Magnetization steps of spins 1/2 on a ring of 12

All 12 sites have spin s = 1/2. H = Σ J Sᵢ·Sⱼ over 12 bonds:
J = 1 on 1–2, 1–12, 2–3, 3–4, 4–5, 5–6, 6–7, 7–8, 8–9, 9–10, 10–11, 11–12
Bound the lowest energy E(S) of each total spin. With M the total Sᶻ, which M are provably the ground state's in H − hM?

Bounds on E(S) are rounded outwards (lower ones down, upper ones up). Gaps, steps and percentages come from the printed numbers.

The polarized state has E(6) = 12×0.25 = 3. A magnon Σ uᵢS⁻ᵢ lowers this by ε if εuᵢ = Σⱼ J sⱼ(uᵢ − uⱼ). Here Σⱼ J sⱼ is 1 on every site, which leads to ε(ε − 1/2)²(ε − 1)²(ε − 3/2)²(ε − 2)(ε² − 2ε + 1/4)² = 0. The largest ε is 2. Magnons are bosons whose hard cores and SᶻSᶻ repulsion (J > 0) only raise the energy, so E(6 − k) ≥ 3 − 2k, and ε is the saturation field. A mode with this ε has u = 1 on {1,3,5,7,9,11} and −1 on {2,4,6,8,10,12}.

For S = 2, split H − 2M into solvable pieces and their symmetry images, whose minima add up to a lower bound. S(A) sums the spins on the sites A, and a ⊗ b → c gives the sizes of two spins and of their sum. M′ is a piece's own M:
  S₁·S₂ − M′ is least at 1/2 ⊗ 1/2 → 0: −0.75 − 1×0 = −0.75 [12 images]
The pieces' fields total 2×1 = 2 on every site. The sum is −12×0.75 = −9, so at M = S, E(S) ≥ −9 + 2S.

A moment bound minimizes ⟨H⟩ requiring only ⟨O†O⟩ ≥ 0 for spin polynomials O of a given degree (at degree 3, scalars and vectors on connected sites), and that S² acts as S(S+1) in the moments used. From degree 2 it also uses two facts about a sector's lowest state: ⟨[H, Sᵢ·Sⱼ×Sₖ]⟩ = 0, and ⟨[O, [H, O]]⟩ ≥ 0 for O = Σ c Sᵢ·Sⱼ. At S = 2 the sizes are 6 (<0.1 s), 90 (0.1 s) and 131 (0.1 s) moments. Certified bounds on E(S), with the pieces retuned for each S:
S | multiplets | magnons ≥ | pieces ≥ | degree 1 ≥ | degree 2 ≥ | degree 3 ≥ | trial ≤
5 | 11 | 1.000 | 1.000 | −4.001 | 0.999 | 0.999 | 1.000
4 | 54 | −1.000 | −1.000 | −5.667 | −1.035 | −0.963 | −0.918
3 | 154 | −3.000 | −3.000 | −7.001 | −2.788 | −2.719 | −2.651
2 | 275 | −5.000 | −5.000 | −8.001 | −4.225 | −4.131 | −4.070
1 | 297 | −7.000 | −6.000 | −8.667 | −5.092 | −5.051 | −5.031
0 | 132 | −9.000 | −6.000 | −9.001 | −5.390 | −5.388 | −5.387

Relative to the spectrum's width, about 3 + 5.387 = 8.387, the worst gaps to the trial energies are 43% for magnons (at S = 0), 12% for pieces (at S = 1), 60% for degree 1 (at S = 5), 1.8% for degree 2 (at S = 2) and 0.81% for degree 3 (at S = 3).

M = S is lowest wherever its trial energy − hS is below the lower bound − hS′ of every other spin S′. That proves these steps below saturation:
  M = 0 between h = 0 and −5.051 + 5.387 = 0.336
  M = 1 between h = −5.031 + 5.388 = 0.357 and −4.131 + 5.031 = 0.9
  M = 2 between h = −4.07 + 5.051 = 0.981 and −2.719 + 4.07 = 1.351
  M = 3 between h = −2.651 + 4.131 = 1.48 and −0.963 + 2.651 = 1.688
  M = 4 between h = −0.918 + 2.719 = 1.801 and 1 + 0.918 = 1.918
  M = 5 between h = 1 + 0.963 = 1.963 and 3 − 1 = 2
The widest of these, at 1/6 of the full M, spans 27% of the saturation field. The graph is bipartite, so Lieb–Mattis gives S = 0 at h = 0 without any numerics.